Relaxation rate of the East model

In equilibrium the sites of an infinite chain independently hold 0 or 1, with probabilities 9/25 and 16/25. Site i is redrawn at rate 1 if site i + 1 is 1, and is frozen otherwise. Bound the generator's gap Δ.

All bounds are rounded outwards (lower ones down, upper ones up). The percentage width comes from the printed bounds.

Minus the generator is H = Σhᵢ, where hᵢ = g(1 − average over site i), and the rate g depends on the context, which is written with a dot for that site. A site with 1 on its right is always mobile, so that string can spread to free any site, and only constants are invariant.

On 2 free sites (in parentheses) between fixed ones, the nonzero blocks of H are
(00,01,10,11)1: [[16,−16,0,0], [−9,25,0,−16], [0,0,16,−16], [0,−9,−9,18]]/25, eigenvalues 0, 2/5, 1, 8/5
(01,11)0: [[16,−16], [−9,9]]/25, eigenvalues 0, 1

On 3 free sites, the nonzero blocks of H are
(000,001,010,011,100,101,110,111)1: [[16,−16,0,0,0,0,0,0], [−9,25,0,−16,0,0,0,0], [0,0,32,−16,0,0,−16,0], [0,−9,−9,34,0,0,0,−16], [0,0,0,0,16,−16,0,0], [0,0,0,0,−9,25,0,−16], [0,0,−9,0,0,0,25,−16], [0,0,0,−9,0,−9,−9,27]]/25, characteristic polynomial x(5x − 2)(x − 1)²(5x − 8)(625x³ − 2500x² + 2675x − 512), eigenvalues 0, 0.243, 2/5, 1 (×2), 1.48, …
(001,011,101,111)0: [[16,−16,0,0], [−9,25,0,−16], [0,0,16,−16], [0,−9,−9,18]]/25, eigenvalues 0, 2/5, 1, 8/5
(010,110)0: [[16,−16], [−9,9]]/25, eigenvalues 0, 1

A short certificate, checked exactly, is M = 0.19{h₁,h₂} + 0.63{h₂,h₃} + 0.18{h₃,h₄} + 0.5{h₁,h₃} + 0.5{h₂,h₄} + {h₁,h₄} + 0.09h₁ + 0.39h₂ + 0.4h₃ + 0.07h₄ ≥ 0, with h² = h. The anticommutators have total weight 1 at each distance up to 3, as in H², and farther terms commute and have products ≥ 0. So the translates of M add up to at most H² − 0.05H, and Δ ≥ 0.05.

Upper bounds. A test function Σₓe^(ikx)uₓ gives Δ ≤ f/S, its Dirichlet form over its variance, per site. Below, [w] is 1 where the string w occurs and 0 elsewhere. For u = [000000] at k = 0, f sums probability × rate × |change|² over one direction of each move that contributes: 00000(1→0)1 0.002477 × 9/25 × 1. S is the Fourier sum of the covariances at all distances, and both come from unrounded values. The best few distinct bounds from each length of string, with k the best multiple of π/2 or π/3 for each u:
u | mean | covariance at distance 0, 1, … | k | S | f | Δ ≤
[0] | 9/25 | 144/625 | 0 | 144/625 | 2304/15625 | 16/25
[00] | 81/625 | 0.113, 0.0299 | 0 | 67392/390625 | 20736/390625 | 4/13
[10] | 144/625 | 0.177, −0.0531 | π | 110736/390625 | 36864/390625 | 256/769
[000] | 729/15625 | 0.0445, 0.0146, 0.00387 | 0 | 3977424/48828125 | 186624/9765625 | 80/341
[100] | 0.0829 | 0.0761, −0.00688, −0.00688 | π/2 | 0.0898 | 0.0340 | 0.379
[0000] | 0.0168 | 0.0165, 0.00576, 0.00189, 0.000502 | 0 | 0.0328 | 0.00688 | 0.210
[00000] | 0.00605 | 0.00601, 0.00214, 0.000747, 0.000246, … | 0 | 0.0124 | 0.00248 | 0.200
[000000] | 0.00218 | 0.00217, 0.000779, 0.000277, 0.0000968, … | 0 | 0.00456 | 0.000892 | 0.196
Optimizing u on 2, 3, 7, 9 sites (2, 4, 64, 256 parameters, 0.2 s) gives Δ ≤ 0.3074, 0.213, 0.126, 0.115.

Lower bounds. Let εₘ be the least nonzero level of m consecutive terms with the worst fixed boundary. Terms more than 1 apart commute, so their products are ≥ 0, and ‖h‖ ≤ 1. Squaring the block and adding its translates, as Knabe did, then gives Δ ≥ (mεₘ − 1)/(m − 1). Gosset and Mozgunov's weights j(m + 1 − j) on the terms give (275/288)(ε₉ − 3/55) at m = 9. More flexibly, a semidefinite program makes Σᵢⱼhᵢhⱼ/(m − |i − j|) − γΣhᵢ/m + Y⊗1 − 1⊗Y ≥ 0 on the block, where Y acts on the excited states of m − 1 terms, within each class of strings that they connect. Over all translates Y cancels and only distant products are missing, so H² ≥ γH and Δ ≥ γ.
m | largest matrix | εₘ ≥ | that boundary | Knabe | Gosset–Mozgunov | unknowns in Y | γ | seconds
2 | 4 | 2/5 | …1 | none | none | 1 | fails (≈ −0.20) | <0.01
3 | 8 | 0.2434 | …1 | none | none | 7 | 0.0497 | 0.01
4 | 16 | 0.1861 | …1 | none | none | 35 | 0.0762 | 0.02
5 | 32 | 0.1569 | …1 | none | 0.0153 | 155 | 0.0850 | 0.04
6 | 64 | 0.1399 | …1 | none | 0.0339 | 651 | 0.0884 | 0.2
7 | 128 | 0.1289 | …1 | none | 0.0455 | 2667 | 0.0895 | 4
8 | 256 | 0.1214 | …1 | none | 0.0533 | – | not run | 0.05
9 | 512 | 0.1159 | …1 | 0.00538 | 0.0585 | – | not run | 0.3

What mattered at m = 6. Each version of that inequality is limited by a worst block state (uncertified), whose products at distance 0, 1, … add up to about the best γ, in units of its energy. With Y = 0 it has 7, 18, 25, 25, 18, 7% of its energy on successive terms, whereas Y forces equal shares.
version | products by distance | γ
Y = 0 | 1.000, −1.085, 0.066, 0.005, 0.001, 0.0001 | none
no products beyond distance 1 | 1.000, −1.038 | none
full | 1.0000, −0.9768, 0.0571, 0.0056, 0.0021, 0.0005 | 0.0884

So 0.0895 ≤ Δ ≤ 0.115, a width of 22% of the upper bound.